# A lower bound from sets of anticommuting Pauli strings: one Na–C σ bond and three empty orbitals of methylsodium

Methylsodium (CH₃Na, SMILES [Na]C). Its heavy atoms lie along y. Bond lengths in Å: Na–C 2.33. We keep 2 electrons in 5 atom-centred combinations of RHF/def2-SVP orbitals, and freeze the other 18. They are 1 = s(Na), 2 = sp(C→Na), 3 = sp(Na), 4 = px(Na), 5 = pz(Na). Only the Coulomb integrals (pp|qq) and the larger exchange integrals (pq|pq) are kept, and the mean field of the others is included in h.

H = Σ h_pq E_pq + ½ Σ (pq|rs) (E_pq E_rs − δ_qr E_ps), where E_pq = a†_p↑ a_q↑ + a†_p↓ a_q↓. It is defined by these rounded integrals, in units of 10 millihartree, with h_pq = h_qp and (pq|rs) = (qp|rs) = (rs|pq). Any others are zero.
h11 = −35, h22 = −77, h33 = −23, h44 = −26, h55 = −26, h12 = −9, h13 = −8, h23 = 4
(11|11) = 23, (11|22) = 24, (11|33) = 17, (11|44) = 20, (11|55) = 20, (22|22) = 61, (22|33) = 15, (22|44) = 18, (22|55) = 18, (33|33) = 22, (33|44) = 18, (33|55) = 18, (44|44) = 21, (44|55) = 18, (55|55) = 21
(14|14) = 4, (15|15) = 4

Proved bounds are rounded outwards, and the gaps between them come from the printed numbers. Means, estimates and other approximate numbers below are rounded one at a time, so a list of them can miss its exact total in the last digit, and one that shows as zero may just be small. The bounds and gains that are used to compare choices come from unrounded coefficients, so a proof with rounded ones can differ from them. Choices that are combined are tuned again together, so their gains do not simply add.

The aim is to bound the lowest energy E with one up and one down electron from below, mainly by using which terms of H anticommute.

## Pauli strings

Give each spin orbital a qubit, and write a string as its 5 up qubits, a dot and its 5 down qubits. The Jordan–Wigner mapping turns an occupation into (1 − Z)/2, and a hop a†_p a_q + a†_q a_p into (XZ…ZX + YZ…ZY)/2, running from p to q. With fixed numbers of up and down electrons, exchanging X and Y in a half that has an even number of each, as all of ours do, leaves a string's mean unchanged, and so does exchanging the two halves, in a ground state that is even or odd under reversing all spins. So we may add up the coefficients of such equivalent strings, and later use whichever of them is convenient. Then E is the mean, in that ground state, of
32 − 53.5 ZIIII·IIIII − 28.5 IZIII·IIIII − 56 IIZII·IIIII − 56.5 IIIZI·IIIII − 56.5 IIIIZ·IIIII + 12 ZZIII·IIIII + 8.5 ZIZII·IIIII + 8 ZIIZI·IIIII + 8 ZIIIZ·IIIII + 5.75 ZIIII·ZIIII + 12 ZIIII·IZIII + 8.5 ZIIII·IIZII + 10 ZIIII·IIIZI + 10 ZIIII·IIIIZ + 7.5 IZZII·IIIII + 9 IZIZI·IIIII + 9 IZIIZ·IIIII + 15.25 IZIII·IZIII + 7.5 IZIII·IIZII + 9 IZIII·IIIZI + 9 IZIII·IIIIZ + 9 IIZZI·IIIII + 9 IIZIZ·IIIII + 5.5 IIZII·IIZII + 9 IIZII·IIIZI + 9 IIZII·IIIIZ + 9 IIIZZ·IIIII + 5.25 IIIZI·IIIZI + 9 IIIZI·IIIIZ + 5.25 IIIIZ·IIIIZ − 18 XXIII·IIIII − 16 XZXII·IIIII + 8 IXXII·IIIII + 4 XZZXI·XZZXI + 4 XZZZX·XZZZX

Each string P has P² = 1, so 1 ± P = (1 ± P)²/2 is a square. Bounding every string by itself gives E ≥ 32 − 520 = −488.

## A trial state

H is small enough to diagonalize numerically, so we use the ground state and its energy to choose a short trial state, allowing up to nine configurations and 36 determinants in all. For an upper bound, mix these configurations, where |↑↓000⟩ means a†_1↑ a†_2↓ acting on the vacuum, and so on:
φ1 = |02000⟩
φ2 = |↑↓000⟩ − |↓↑000⟩
φ3 = |20000⟩
The determinant |02000⟩ has the energy −2·77 + 61 = −93. By the Slater–Condon rules, the lower triangle of ⟨φi|H + 93|φj⟩ is
φ1: 0
φ2: −18, 10
φ3: 0, −18, 46
Take ψ = 10 φ1 + 6 φ2 + 2 φ3. Then ⟨ψ|H + 93|ψ⟩ = −2048 and ⟨ψ|ψ⟩ = 176, so E ≤ −93 − 2048/176 ≤ −104.63.

## Using the numbers of electrons

A term c P wastes |c| + c ⟨P⟩, which we work out, like the later slacks and sums of squares, from unrounded means. In ψ, the strings with only Z waste about 348.1, because they can't all take their best signs at once, and the others waste 35.3. But the numbers of electrons are fixed, so
M↑ = −3 + ZIIII·IIIII + IZIII·IIIII + IIZII·IIIII + IIIZI·IIIII + IIIIZ·IIIII
is zero. So we can add ½ (M B + B M) for any B, which is the product M B without the pairs of strings that anticommute. Each string in B adds its coefficient to all its products with a single Z, so it can reduce several of them at once. We can also subtract a product (1 ± P)(1 ± P′) of commuting strings, which is a square, and wastes little if one factor nearly vanishes in ψ. We let B have a constant, each single Z and each hop with a nonzero (pq|rr), and allow every product in which P and P′ are single Z, or are ZZ that share a Z. We expect good multiples to cancel the strings whose signs are wrong for ψ, and to leave large ones with the right sign, as the next step will need those. To find the multiples, we don't use ψ, but look ahead, and tune them for a high bound together with sets of anticommuting strings of any size, with a small penalty on the products. We keep those multiples throughout, though others may suit single strings or pairs better. With multiples that were tuned numerically, together with anticommuting sets, adding
M↑ (17.5 − 2.75 ZIIII·IIIII − 3.75 IZIII·IIIII − 3.75 IIZII·IIIII − 5.25 IIIZI·IIIII − 5.25 IIIIZ·IIIII − 4.75 IIIII·ZIIII − 3.75 IIIII·IZIII − 3.75 IIIII·IIZII − 5.25 IIIII·IIIZI − 5.25 IIIII·IIIIZ)
and subtracting
2(1 − ZIIII·IIIII)(1 − IIZII·IIIII) + (1 − ZIIII·IIIII)(1 − IIIII·ZIIII) + 5.75(1 + IZIII·IIIII)(1 + IIIII·IZIII) + 1.75(1 − IIZII·IIIII)(1 − IIIII·IIZII) + 3.5(1 + ZZIII·IIIII)(1 + ZIIII·IZIII)
leaves the constant −55.25 and these strings.

| string | coefficient | mean in ψ |
| --- | --- | --- |
| ZIIII·IIIII | −9.5 | 0.55 |
| IIZII·IIIII | −10.5 | 1.00 |
| IIIZI·IIIII | −7.5 | 1.00 |
| IIIIZ·IIIII | −7.5 | 1.00 |
| ZZIII·IIIII | 2 | −1.00 |
| IZIII·IZIII | 2.25 | 0.18 |
| IIIZZ·IIIII | −1.5 | 1.00 |
| IIIZI·IIIIZ | −1.5 | 1.00 |
| XXIII·IIIII | −18 | 0.82 |
| XZXII·IIIII | −16 | 0.00 |
| IXXII·IIIII | 8 | 0.00 |
| XZZXI·XZZXI | 4 | 0.00 |
| XZZZX·XZZZX | 4 | 0.00 |

The products waste about 0.6. Now the strings with only Z waste about 7.0 and the others 35.3, and bounding each by itself gives E ≥ −55.25 − 92.25 = −147.5.

## Pairs of anticommuting strings

Two strings anticommute when the number of places at which they have different letters, neither of them I, is odd. If all the strings in A = Σ c P anticommute with each other, their cross terms cancel and A² = Σ c². So for any r ≥ √(Σ c²), r + A ≥ (r + A)²/2r ≥ 0, and the whole set costs r in place of Σ |c|. We take r to be that root, rounded up. A small term x that joins a large term z then adds only about x²/2z. So we expect a string whose mean is small to do best with a partner that is large and already has the right sign. A large string can be divided among several sets, and it is best divided in proportion to the sizes of its partners.

Searching numerically through the 26 inequivalent pairs for the best bound, and then dropping any that add little, gives these.

| set | r | slack in ψ |
| --- | --- | --- |
| −6.9 ZIIII·IIIII − 6.8 XXIII·IIIII | 9.69 | 0.36 |
| 2.25 IZIII·IZIII − 2.3 XXIII·IIIII | 3.22 | 1.75 |
| −2.6 ZIIII·IIIII − 2.6 XZXII·IIIII | 3.68 | 2.26 |
| −10.5 IIZII·IIIII − 10.5 XZXII·IIIII | 14.85 | 4.35 |
| −2.9 XXIII·IIIII − 2.9 XZXII·IIIII | 4.11 | 1.74 |
| 2 ZZIII·IIIII + 2 IXXII·IIIII | 2.83 | 0.83 |
| −6 XXIII·IIIII + 6 IYYII·IIIII | 8.49 | 3.58 |
| −7.5 IIIZI·IIIII + 4 XZZXI·XZZXI | 8.5 | 1.00 |
| −7.5 IIIIZ·IIIII + 4 XZZZX·XZZZX | 8.5 | 1.00 |

That leaves, outside any set,
−1.5 IIIZZ·IIIII − 1.5 IIIZI·IIIIZ
whose sizes add up to 3, with a slack of about 0.00 in ψ.
Hence E ≥ −55.25 − 9.69 − 3.22 − 3.68 − 14.85 − 4.11 − 2.83 − 8.49 − 8.5 − 8.5 − 3 = −122.12.

## Larger sets

The same square shows that the means of anticommuting strings obey the uncertainty relation Σ ⟨P⟩² ≤ 1. The bound above, with its best shares, would be reached if each string had the mean −c/r of its set, or ±1 outside any set. A larger set can help only if those means break the relation. Repeat the numerical search, with sets of any size. Its result includes four larger sets. The table has the three with the largest r, and for comparison four random sets, cut to their three largest strings. The last column is what each would add alone to the pairs' bound (computed, not proved).

| source | strings | means that reach the bound | their sum of squares | the same sum in ψ | gain |
| --- | --- | --- | --- | --- | --- |
| the search | ZIIII·IIIII, XXIII·IIIII, XZXII·IIIII, XZZXI·XZZXI, XZZZX·YZZZY | 0.71, 0.71, 0.71, −0.47, −0.47 | 1.94 | 0.97 | 4.9 |
| the search | IIZII·IIIII, XZXII·IIIII, IXXII·IIIII | 0.71, 0.71, −0.71 | 1.50 | 1.00 | 3.3 |
| the search | IZIII·IZIII, XXIII·IIIII, IYYII·IIIII | −0.71, 0.71, −0.71 | 1.50 | 0.70 | 1.3 |
| random | ZIIII·IIIII, XZZXI·XZZXI, YZZZY·XZZZX | 0.71, −0.47, −0.47 | 0.94 | 0.30 | 0.0 |
| random | ZZIII·IIIII, XZXII·IIIII, IXXII·IIIII | −0.71, 0.71, −0.71 | 1.50 | 1.00 | 1.1 |
| random | ZZIII·IIIII, XZZXI·XZZXI, YZZZY·XZZZX | −0.71, −0.47, −0.47 | 0.94 | 1.00 | 0.0 |
| random | IIIZI·IIIIZ, XZZXI·XZZXI, XZZZX·YZZZY | 1.00, −0.47, −0.47 | 1.44 | 1.00 | 0.3 |

In full, that search gives these sets.

| set | r | slack in ψ |
| --- | --- | --- |
| −10.5 IIZII·IIIII − 5.8 XZXII·IIIII + 5.4 IXXII·IIIII | 13.16 | 2.66 |
| 2 ZZIII·IIIII − 1.1 XZXII·IIIII + IXXII·IIIII | 2.5 | 0.50 |
| 2.25 IZIII·IZIII − 2.9 XXIII·IIIII + 1.6 IYYII·IIIII | 4.01 | 2.05 |
| −9.5 ZIIII·IIIII − 15.1 XXIII·IIIII − 9.1 XZXII·IIIII + 4 XZZXI·XZZXI + 4 XZZZX·YZZZY | 20.82 | 3.28 |

That leaves, outside any set,
−7.5 IIIZI·IIIII − 7.5 IIIIZ·IIIII − 1.5 IIIZZ·IIIII − 1.5 IIIZI·IIIIZ
whose sizes add up to 18, with a slack of about 0.00 in ψ.
Hence E ≥ −55.25 − 13.16 − 2.5 − 4.01 − 20.82 − 18 = −113.74.

## Result

So −113.74 ≤ E ≤ −104.63 is proved for this Hamiltonian. The window is 9.11 wide (about 91 millihartree). Diagonalizing in floating point gives E ≈ −104.79, which isn't part of the proof.

# The same method for one Na–C σ bond and three empty orbitals of methylsodium with its Na–C bond stretched to 4.05 Å

Methylsodium (CH₃Na, SMILES [Na]C), with its Na–C bond stretched from 2.33 to 4.05 Å. Its heavy atoms lie along y. We keep 2 electrons in 5 atom-centred combinations of RHF/def2-SVP orbitals, and freeze the other 18. They are 1 = s(Na), 2 = sp(C→Na), 3 = sp(Na), 4 = px(Na), 5 = pz(Na). Only the Coulomb integrals (pp|qq) and the larger exchange integrals (pq|pq) are kept, and the mean field of the others is included in h.

H = Σ h_pq E_pq + ½ Σ (pq|rs) (E_pq E_rs − δ_qr E_ps), where E_pq = a†_p↑ a_q↑ + a†_p↓ a_q↓. It is defined by these rounded integrals, in units of 10 millihartree, with h_pq = h_qp and (pq|rs) = (qp|rs) = (rs|pq). Any others are zero.
h11 = −35, h22 = −66, h33 = −24, h44 = −23, h55 = −23, h12 = −5, h13 = −6, h23 = 4
(11|11) = 24, (11|22) = 19, (11|33) = 17, (11|44) = 20, (11|55) = 20, (22|22) = 60, (22|33) = 12, (22|44) = 13, (22|55) = 13, (33|33) = 23, (33|44) = 18, (33|55) = 18, (44|44) = 21, (44|55) = 18, (55|55) = 21
(14|14) = 4, (15|15) = 4

The aim is to bound the lowest energy E with one up and one down electron from below, mainly by using which terms of H anticommute.

## Pauli strings

Give each spin orbital a qubit, and write a string as its 5 up qubits, a dot and its 5 down qubits. With fixed numbers of up and down electrons, exchanging X and Y in a half that has an even number of each, as all of ours do, leaves a string's mean unchanged, and so does exchanging the two halves, in a ground state that is even or odd under reversing all spins. So we may add up the coefficients of such equivalent strings, and later use whichever of them is convenient. Then E is the mean, in that ground state, of
30.25 − 49 ZIIII·IIIII − 21 IZIII·IIIII − 52.5 IIZII·IIIII − 54.5 IIIZI·IIIII − 54.5 IIIIZ·IIIII + 9.5 ZZIII·IIIII + 8.5 ZIZII·IIIII + 8 ZIIZI·IIIII + 8 ZIIIZ·IIIII + 6 ZIIII·ZIIII + 9.5 ZIIII·IZIII + 8.5 ZIIII·IIZII + 10 ZIIII·IIIZI + 10 ZIIII·IIIIZ + 6 IZZII·IIIII + 6.5 IZIZI·IIIII + 6.5 IZIIZ·IIIII + 15 IZIII·IZIII + 6 IZIII·IIZII + 6.5 IZIII·IIIZI + 6.5 IZIII·IIIIZ + 9 IIZZI·IIIII + 9 IIZIZ·IIIII + 5.75 IIZII·IIZII + 9 IIZII·IIIZI + 9 IIZII·IIIIZ + 9 IIIZZ·IIIII + 5.25 IIIZI·IIIZI + 9 IIIZI·IIIIZ + 5.25 IIIIZ·IIIIZ − 10 XXIII·IIIII − 12 XZXII·IIIII + 8 IXXII·IIIII + 4 XZZXI·XZZXI + 4 XZZZX·XZZZX

Bounding every string by itself gives E ≥ 30.25 − 470.75 = −440.5.

## A trial state

H is small enough to diagonalize numerically, so we use the ground state and its energy to choose a short trial state, allowing up to nine configurations and 36 determinants in all. For an upper bound, mix these configurations, where |↑↓000⟩ means a†_1↑ a†_2↓ acting on the vacuum, and so on:
φ1 = |↑↓000⟩ − |↓↑000⟩
φ2 = |0↑↓00⟩ − |0↓↑00⟩
φ3 = |20000⟩
φ4 = |02000⟩
The determinant |↑↓000⟩ has the energy −35 − 66 + 19 = −82. By the Slater–Condon rules, the lower triangle of ⟨φi|H + 82|φj⟩ is
φ1: 0
φ2: −12, 8
φ3: −10, 0, 36
φ4: −10, 8, 0, 10
Take ψ = 10 φ1 + 4 φ2 + 2 φ3 + 4 φ4. Then ⟨ψ|H + 82|ψ⟩ = −1472 and ⟨ψ|ψ⟩ = 252, so E ≤ −82 − 1472/252 ≤ −87.84.

## Using the numbers of electrons

A term c P wastes |c| + c ⟨P⟩, which we work out, like the later slacks and sums of squares, from unrounded means. In ψ, the strings with only Z waste about 322.2, and the others waste 30.4. But the numbers of electrons are fixed, so
M↑ = −3 + ZIIII·IIIII + IZIII·IIIII + IIZII·IIIII + IIIZI·IIIII + IIIIZ·IIIII
is zero. So we can add ½ (M B + B M) for any B, which is the product M B without the pairs of strings that anticommute. With multiples that were tuned numerically, together with anticommuting sets, adding
M↑ (15.25 − 3.5 ZIIII·IIIII − 1.25 IZIII·IIIII − 4.5 IIZII·IIIII − 4.5 IIIZI·IIIII − 4.5 IIIIZ·IIIII − 4.75 IIIII·ZIIII − 2 IIIII·IZIII − 3.75 IIIII·IIZII − 5.25 IIIII·IIIZI − 5.25 IIIII·IIIIZ)
and subtracting
(1 − ZIIII·IIIII)(1 − IZIII·IIIII) + 0.5(1 − ZIIII·IIIII)(1 − IIZII·IIIII) + 1.5(1 − ZIIII·IIIII)(1 − IIIII·ZIIII) + 0.5(1 − ZIIII·IIIII)(1 + IIIII·IZIII) + 2.25(1 + IZIII·IIIII)(1 + IIIII·IZIII) + 2(1 − IIZII·IIIII)(1 − IIIII·IIZII) + 0.25(1 + ZZIII·IIIII)(1 − ZIIII·ZIIII) + 3.5(1 + ZZIII·IIIII)(1 + ZIIII·IZIII) + 0.25(1 + IZZII·IIIII)(1 + IZIII·IZIII) + 0.75(1 + IZIZI·IIIII)(1 − IZIII·IIIIZ) + 0.75(1 + IZIIZ·IIIII)(1 − IZIII·IIIZI)
leaves the constant −47 and these strings.

| string | coefficient | mean in ψ |
| --- | --- | --- |
| ZIIII·IIIII | −4 | 0.17 |
| IIZII·IIIII | −8 | 0.87 |
| IIIZI·IIIII | −10 | 1.00 |
| IIIIZ·IIIII | −10 | 1.00 |
| IZIII·IZIII | 7 | −0.84 |
| XXIII·IIIII | −10 | 0.48 |
| XZXII·IIIII | −12 | 0.32 |
| IXXII·IIIII | 8 | 0.13 |
| XZZXI·XZZXI | 4 | 0.00 |
| XZZZX·XZZZX | 4 | 0.00 |

The products waste about 0.3. Now the strings with only Z waste about 5.4 and the others 30.4, and bounding each by itself gives E ≥ −47 − 77 = −124.

## Pairs of anticommuting strings

Searching numerically through the 18 inequivalent pairs for the best bound, and then dropping any that add little, gives these.

| set | r | slack in ψ |
| --- | --- | --- |
| 7 IZIII·IZIII − 5.2 XXIII·IIIII | 8.73 | 0.36 |
| −4 ZIIII·IIIII − 5.4 XZXII·IIIII | 6.73 | 4.32 |
| −4.8 XXIII·IIIII − 6.6 XZXII·IIIII | 8.17 | 3.79 |
| −8 IIZII·IIIII + 8 IXXII·IIIII | 11.32 | 5.35 |
| −10 IIIZI·IIIII + 4 XZZXI·XZZXI | 10.78 | 0.78 |
| −10 IIIIZ·IIIII + 4 XZZZX·XZZZX | 10.78 | 0.78 |

Hence E ≥ −47 − 8.73 − 6.73 − 8.17 − 11.32 − 10.78 − 10.78 = −103.51.

## Larger sets

Repeat the numerical search, with sets of any size. Its result includes three larger sets. The table has those, and for comparison one random set, cut to its three largest strings. The last column is what each would add alone to the pairs' bound (computed, not proved).

| source | strings | means that reach the bound | their sum of squares | the same sum in ψ | gain |
| --- | --- | --- | --- | --- | --- |
| the search | IIZII·IIIII, XZXII·IIIII, IXXII·IIIII | 0.71, 0.81, −0.71 | 1.65 | 0.88 | 3.3 |
| the search | IZIII·IZIII, XXIII·IIIII, IYYII·IIIII | −0.81, 0.59, −0.71 | 1.50 | 0.95 | 1.5 |
| the search | ZIIII·IIIII, XXIII·IIIII, XZXII·IIIII, XZZXI·XZZXI, XZZZX·YZZZY | 0.59, 0.59, 0.81, −0.37, −0.37 | 1.63 | 0.36 | 2.4 |
| random | ZIIII·IIIII, XZZXI·XZZXI, YZZZY·XZZZX | 0.59, −0.37, −0.37 | 0.63 | 0.03 | 0.0 |

In full, that search gives these sets.

| set | r | slack in ψ |
| --- | --- | --- |
| −8 IIZII·IIIII − 6.9 XZXII·IIIII + 4.4 IXXII·IIIII | 11.45 | 2.83 |
| 7 IZIII·IZIII − 5.3 XXIII·IIIII + 3.6 IYYII·IIIII | 9.49 | 1.53 |
| −10 IIIZI·IIIII + 2.2 XZZXI·XZZXI | 10.24 | 0.24 |
| −10 IIIIZ·IIIII + 2.2 XZZZX·XZZZX | 10.24 | 0.24 |
| −4 ZIIII·IIIII − 4.7 XXIII·IIIII − 5.1 XZXII·IIIII + 1.8 XZZXI·XZZXI + 1.8 XZZZX·YZZZY | 8.41 | 3.85 |

Hence E ≥ −47 − 11.45 − 9.49 − 10.24 − 10.24 − 8.41 = −96.83.

## Result

So −96.83 ≤ E ≤ −87.84 is proved for this Hamiltonian. The window is 8.99 wide (about 90 millihartree). Diagonalizing in floating point gives E ≈ −87.98, which isn't part of the proof.

# The same method for one Na–C σ bond and three empty orbitals of methylsodium with its Na–C bond stretched to 6.05 Å

Methylsodium (CH₃Na, SMILES [Na]C), with its Na–C bond stretched from 2.33 to 6.05 Å. Its heavy atoms lie along y. We keep 2 electrons in 5 atom-centred combinations of RHF/def2-SVP orbitals, and freeze the other 18. They are 1 = s(Na), 2 = sp(C→Na), 3 = py(Na), 4 = px(Na), 5 = pz(Na). Only the Coulomb integrals (pp|qq) and the larger exchange integrals (pq|pq) are kept, and the mean field of the others is included in h.

H = Σ h_pq E_pq + ½ Σ (pq|rs) (E_pq E_rs − δ_qr E_ps), where E_pq = a†_p↑ a_q↑ + a†_p↓ a_q↓. It is defined by these rounded integrals, in units of 10 millihartree, with h_pq = h_qp and (pq|rs) = (qp|rs) = (rs|pq). Any others are zero.
h11 = −30, h22 = −63, h33 = −20, h44 = −19, h55 = −19, h12 = −3, h13 = −3, h23 = 2
(11|11) = 21, (11|22) = 12, (11|33) = 19, (11|44) = 19, (11|55) = 19, (22|22) = 59, (22|33) = 10, (22|44) = 9, (22|55) = 9, (33|33) = 21, (33|44) = 18, (33|55) = 18, (44|44) = 21, (44|55) = 18, (55|55) = 21
(13|13) = 4, (14|14) = 4, (15|15) = 4

The aim is to bound the lowest energy E with one up and one down electron from below, mainly by using which terms of H anticommute.

## Pauli strings

Give each spin orbital a qubit, and write a string as its 5 up qubits, a dot and its 5 down qubits. With fixed numbers of up and down electrons, exchanging X and Y in a half that has an even number of each, as all of ours do, leaves a string's mean unchanged, and so does exchanging the two halves, in a ground state that is even or odd under reversing all spins. So we may add up the coefficients of such equivalent strings, and later use whichever of them is convenient. Then E is the mean, in that ground state, of
29.75 − 43.5 ZIIII·IIIII − 6.5 IZIII·IIIII − 53.5 IIZII·IIIII − 53.5 IIIZI·IIIII − 53.5 IIIIZ·IIIII + 6 ZZIII·IIIII + 7.5 ZIZII·IIIII + 7.5 ZIIZI·IIIII + 7.5 ZIIIZ·IIIII + 5.25 ZIIII·ZIIII + 6 ZIIII·IZIII + 9.5 ZIIII·IIZII + 9.5 ZIIII·IIIZI + 9.5 ZIIII·IIIIZ + 5 IZZII·IIIII + 4.5 IZIZI·IIIII + 4.5 IZIIZ·IIIII + 14.75 IZIII·IZIII + 5 IZIII·IIZII + 4.5 IZIII·IIIZI + 4.5 IZIII·IIIIZ + 9 IIZZI·IIIII + 9 IIZIZ·IIIII + 5.25 IIZII·IIZII + 9 IIZII·IIIZI + 9 IIZII·IIIIZ + 9 IIIZZ·IIIII + 5.25 IIIZI·IIIZI + 9 IIIZI·IIIIZ + 5.25 IIIIZ·IIIIZ − 6 XXIII·IIIII − 6 XZXII·IIIII + 4 IXXII·IIIII + 4 XZXII·XZXII + 4 XZZXI·XZZXI + 4 XZZZX·XZZZX

Bounding every string by itself gives E ≥ 29.75 − 419.25 = −389.5.

## A trial state

H is small enough to diagonalize numerically, so we use the ground state and its energy to choose a short trial state, allowing up to nine configurations and 36 determinants in all. For an upper bound, mix these configurations, where |↑↓000⟩ means a†_1↑ a†_2↓ acting on the vacuum, and so on:
φ1 = |↑↓000⟩ − |↓↑000⟩
φ2 = |02000⟩
φ3 = |0↑↓00⟩ − |0↓↑00⟩
φ4 = |20000⟩
The determinant |↑↓000⟩ has the energy −30 − 63 + 12 = −81. By the Slater–Condon rules, the lower triangle of ⟨φi|H + 81|φj⟩ is
φ1: 0
φ2: −6, 14
φ3: −6, 4, 16
φ4: −6, 0, 0, 42
Take ψ = 10 φ1 + 3 φ2 + 2 φ3 + φ4. Then ⟨ψ|H + 81|ψ⟩ = −440 and ⟨ψ|ψ⟩ = 218, so E ≤ −81 − 440/218 ≤ −83.01.

## Using the numbers of electrons

A term c P wastes |c| + c ⟨P⟩, which we work out, like the later slacks and sums of squares, from unrounded means. In ψ, the strings with only Z waste about 281.6, and the others waste 24.9. But the numbers of electrons are fixed, so
M↑ = −3 + ZIIII·IIIII + IZIII·IIIII + IIZII·IIIII + IIIZI·IIIII + IIIIZ·IIIII
is zero. So we can add ½ (M B + B M) for any B, which is the product M B without the pairs of strings that anticommute. With multiples that were tuned numerically, together with anticommuting sets, adding
M↑ (18.25 − 3 ZIIII·IIIII − 4.5 IIZII·IIIII − 4.5 IIIZI·IIIII − 4.5 IIIIZ·IIIII − 5 IIIII·ZIIII − 4.5 IIIII·IIZII − 4.5 IIIII·IIIZI − 4.5 IIIII·IIIIZ)
and subtracting
0.25(1 − ZIIII·IIIII)(1 − IIIII·ZIIII) + 5.75(1 + IZIII·IIIII)(1 + IIIII·IZIII) + 0.75(1 − IIZII·IIIII)(1 − IIIII·IIZII) + 0.75(1 − IIIZI·IIIII)(1 − IIIII·IIIZI) + 0.75(1 − IIIIZ·IIIII)(1 − IIIII·IIIIZ) + 3(1 + ZZIII·IIIII)(1 + ZIIII·IZIII) + 0.5(1 + IZZII·IIIII)(1 + IZIII·IZIII)
leaves the constant −53.25 and these strings.

| string | coefficient | mean in ψ |
| --- | --- | --- |
| ZIIII·IIIII | −0.75 | 0.07 |
| IZIII·IIIII | 0.25 | −0.04 |
| IIZII·IIIII | −6.75 | 0.96 |
| IIIZI·IIIII | −6.75 | 1.00 |
| IIIIZ·IIIII | −6.75 | 1.00 |
| ZIIII·IZIII | −2 | 0.87 |
| IZIII·IZIII | 5.5 | −0.91 |
| XXIII·IIIII | −6 | 0.37 |
| XZXII·IIIII | −6 | 0.18 |
| IXXII·IIIII | 4 | 0.06 |
| XZXII·XZXII | 4 | 0.00 |
| XZZXI·XZZXI | 4 | 0.00 |
| XZZZX·XZZZX | 4 | 0.00 |

The products waste about 0.1. Now the strings with only Z waste about 1.9 and the others 24.9, and bounding each by itself gives E ≥ −53.25 − 56.75 = −110.

## Pairs of anticommuting strings

Searching numerically through the 32 inequivalent pairs for the best bound, and then dropping any that add little, gives these.

| set | r | slack in ψ |
| --- | --- | --- |
| 2.3 IZIII·IZIII − 2.9 XXIII·IIIII | 3.71 | 0.56 |
| −4.45 IIZII·IIIII − 3.6 XZXII·IIIII | 5.73 | 0.78 |
| −3.1 XXIII·IIIII − 2.4 XZXII·IIIII | 3.93 | 2.35 |
| 3.2 IZIII·IZIII + 4 IYYII·IIIII | 5.13 | 2.44 |
| −0.75 ZIIII·IIIII + 0.6 XZXII·XZXII | 0.97 | 0.91 |
| −2.3 IIZII·IIIII + 1.8 XZXII·XZXII | 2.93 | 0.71 |
| −2 ZIIII·IZIII + 1.6 XZXII·XZXII | 2.57 | 0.83 |
| −6.75 IIIZI·IIIII + 4 XZZXI·XZZXI | 7.85 | 1.10 |
| −6.75 IIIIZ·IIIII + 4 XZZZX·XZZZX | 7.85 | 1.10 |

That leaves, outside any set,
0.25 IZIII·IIIII
whose sizes add up to 0.25, with a slack of about 0.24 in ψ.
Hence E ≥ −53.25 − 3.71 − 5.73 − 3.93 − 5.13 − 0.97 − 2.93 − 2.57 − 7.85 − 7.85 − 0.25 = −94.17.

## Larger sets

Repeat the numerical search, with sets of any size. Its result includes five larger sets. The table has the three with the largest r, and for comparison four random sets, cut to their three largest strings. The last column is what each would add alone to the pairs' bound (computed, not proved).

| source | strings | means that reach the bound | their sum of squares | the same sum in ψ | gain |
| --- | --- | --- | --- | --- | --- |
| the search | IZIII·IZIII, XXIII·IIIII, IYYII·IIIII | −0.62, 0.78, −0.78 | 1.61 | 0.96 | 2.0 |
| the search | IIZII·IIIII, IXXII·IIIII, XZXII·XZXII | 0.78, −0.78, −0.62 | 1.61 | 0.93 | 1.2 |
| the search | ZIIII·IZIII, XXIII·IIIII, XZXII·IIIII, XZZXI·XZZXI, XZZZX·YZZZY | 0.78, 0.78, 0.62, −0.51, −0.51 | 2.13 | 0.93 | 2.2 |
| random | ZIIII·IIIII, XZXII·XZXII, YZZYI·XZZXI | 0.78, −0.62, −0.51 | 1.26 | 0.01 | 0.1 |
| random | ZIIII·IZIII, IIIII·XXIII, IIIII·IYYII | 0.78, 0.78, −0.78 | 1.84 | 0.90 | 0.9 |
| random | XXIII·IIIII, XZXII·XZXII, XZZXI·YZZYI | 0.78, −0.62, −0.51 | 1.26 | 0.13 | 0.3 |
| random | XXIII·IIIII, XZXII·XZXII, XZZZX·YZZZY | 0.78, −0.62, −0.51 | 1.26 | 0.13 | 0.3 |

In full, that search gives these sets.

| set | r | slack in ψ |
| --- | --- | --- |
| −2.2 IIZII·IIIII − 2 XZXII·IIIII + 0.8 IXXII·IIIII | 3.08 | 0.64 |
| 5.5 IZIII·IZIII − 3.1 XXIII·IIIII + 1.6 IYYII·IIIII | 6.52 | 0.48 |
| −4.55 IIZII·IIIII + 1.6 IXXII·IIIII + 4 XZXII·XZXII | 6.27 | 1.98 |
| −6.75 IIIZI·IIIII + 2.1 XZZXI·XZZXI | 7.07 | 0.32 |
| −6.75 IIIIZ·IIIII + 2.1 XZZZX·XZZZX | 7.07 | 0.32 |
| −0.75 ZIIII·IIIII − 0.8 XXIII·IIIII − 1.1 XZXII·IIIII + 0.5 XZZXI·XZZXI + 0.5 XZZZX·YZZZY | 1.71 | 1.16 |
| −2 ZIIII·IZIII − 2.1 XXIII·IIIII − 2.9 XZXII·IIIII + 1.4 XZZXI·XZZXI + 1.4 XZZZX·YZZZY | 4.56 | 1.51 |

That leaves, outside any set,
0.25 IZIII·IIIII
whose sizes add up to 0.25, with a slack of about 0.24 in ψ.
Hence E ≥ −53.25 − 3.08 − 6.52 − 6.27 − 7.07 − 7.07 − 1.71 − 4.56 − 0.25 = −89.78.

## Result

So −89.78 ≤ E ≤ −83.01 is proved for this Hamiltonian. The window is 6.77 wide (about 68 millihartree). Diagonalizing in floating point gives E ≈ −83.09, which isn't part of the proof.